Flux 0 or π in the spinless t–V model on a chain with four-rings and four sites per cell

Spinless fermions move on an infinite one-dimensional lattice with sites A, B, C and D in each cell. Each cell's bonds, with the far end's cell offset in brackets, are of four types:
  α: A–D
  β: B–C, C–B(1)
  γ: B–D
  δ: B–D(1), D–B(1)
Coordination numbers are 1 for A, 5 for B, 2 for C, and 4 for D.

  H = Σ_bonds [−t T_ij + V n_i n_j],

with T_ij = c†_i c_j + h.c. and n_i = c†_i c_i. Here t = 1 and V = 1. In a second model t has the opposite sign on B–D, in every cell. Which has the lower ground-state energy per site e, at n = 1/8, 1/4, 1/2, 5/8 and 3/4 fermions per site?

Bounds are rounded outwards (lower ones down, upper ones up). Gaps come from the printed numbers.

Only the product of signs around a ring matters. The mean diagonal element of the k-th power of the matrix −t_ij sums closed walks of k steps. For k = 2 to 6 it is 3, 0, 26, 0 and 288 in the first model, and 3, 0, 18, 0 and 132 in the second, so rings of four sites tell them apart.

Lower bounds come from Anderson's argument. In a symmetry-averaged state equivalent terms have equal means, so one cell of H − μ Σ n_i has the same mean as any cluster operator h with the same total coefficient for each type of term. That mean is at least the lowest level of h over all particle numbers. In the second model the symmetries may change signs of c, so within a type a hopping on a reversed bond counts with a minus sign. The coefficients are optimized on the sites B0 C0 A1 B1 D1 B2, and then on B0 C0 D0 A1 B1 C1 D1 A2 B2 C2 D2 B3 D3, there with T_ij and n_i n_j allowed on further pairs, in 3 s a point. Sites are named by position, so B1 is site B of cell 1. Upper bounds are from matrix-product states of bond dimension up to 56. The gap between the two is given relative to the energy that the upper bound gains over uncorrelated sites, filled at random.

For the first model at n = 1/2, with sites numbered from 1 as listed, the coefficients on six sites, at μ = 1.25, round to
  h = −T_35 − 1.14 T_12 − 0.86 T_24 − T_45 − 1.39 T_15 − 0.61 T_56 + n_3 n_5 + 1.08 n_1 n_2 + 0.92 n_2 n_4 + n_4 n_5 + 1.46 n_1 n_5 + 0.54 n_5 n_6 − 1.25 n_3 − 0.42 n_1 − 0.94 n_4 + 0.11 n_6 − 1.25 n_2 − 1.25 n_5.
With 0, 1, 2, … fermions the lowest levels are about 0.00, −3.41, −4.976, −4.978, −4.77, −3.46, 1.00. The proved minimum gives e ≥ [−4.9782 + 1.25 × 2]/4 ≥ −0.6196. A separate certificate, not shown, has less rounded coefficients, and its own minimum over all particle numbers gives −0.6193.

For the second, the coefficients on six sites, at μ = 0.65, round to
  h = −T_35 − 1.49 T_12 − 0.51 T_24 + T_45 − 1.33 T_15 − 0.67 T_56 + n_3 n_5 − 0.28 n_1 n_2 + 2.28 n_2 n_4 + n_4 n_5 + 0.92 n_1 n_5 + 1.08 n_5 n_6 − 0.65 n_3 + 0.73 n_1 − 1.06 n_4 − 0.32 n_6 − 0.65 n_2 − 0.65 n_5.
The levels are about 0.00, −2.60, −4.057, −4.057, −3.82, −1.29, 3.40. The proved minimum gives e ≥ [−4.0571 + 0.65 × 2]/4 ≥ −0.6893.

The table's other lower bounds, including all those on 13 sites, come from separate certificates that are not shown. Unless stated otherwise, what follows uses the better lower bound in each row.
n | model | lower bound, 6 sites | lower bound, 13 sites | upper bound | uncorrelated sites | gap
1/8 | first | −0.4629 | −0.3842 | −0.3660 | 0.0234 | 4.7%
1/8 | second | −0.3953 | −0.3327 | −0.3207 | 0.0234 | 3.5%
1/4 | first | −0.6353 | −0.4996 | −0.4761 | 0.0938 | 4.1%
1/4 | second | −0.6077 | −0.5094 | −0.4951 | 0.0938 | 2.4%
1/2 | first | −0.6193 | −0.5098 | −0.5025 | 0.3750 | 0.83%
1/2 | second | −0.6893 | −0.5315 | −0.5240 | 0.3750 | 0.83%
5/8 | first | −0.4521 | −0.3140 | −0.2925 | 0.5859 | 2.4%
5/8 | second | −0.5662 | −0.3692 | −0.3514 | 0.5859 | 1.9%
3/4 | first | −0.0813 | −0.0224 | −0.0157 | 0.8438 | 0.78%
3/4 | second | −0.1048 | −0.0518 | −0.0456 | 0.8438 | 0.70%

The second energy minus the first lies, at
  n = 1/8: between −0.3327 + 0.3660 = 0.0333 and −0.3207 + 0.3842 = 0.0635, so the first model is lower.
  n = 1/4: between −0.5094 + 0.4761 = −0.0333 and −0.4951 + 0.4996 = 0.0045, so these bounds do not decide. The trial energies differ by −0.019.
  n = 1/2: between −0.5315 + 0.5025 = −0.029 and −0.5240 + 0.5098 = −0.0142, so the second model is lower.
  n = 5/8: between −0.3692 + 0.2925 = −0.0767 and −0.3514 + 0.3140 = −0.0374, so the second model is lower.
  n = 3/4: between −0.0518 + 0.0157 = −0.0361 and −0.0456 + 0.0224 = −0.0232, so the second model is lower.
The 6-site bounds decide none of these. By continuity the two energies cross between n = 1/8 and 1/2.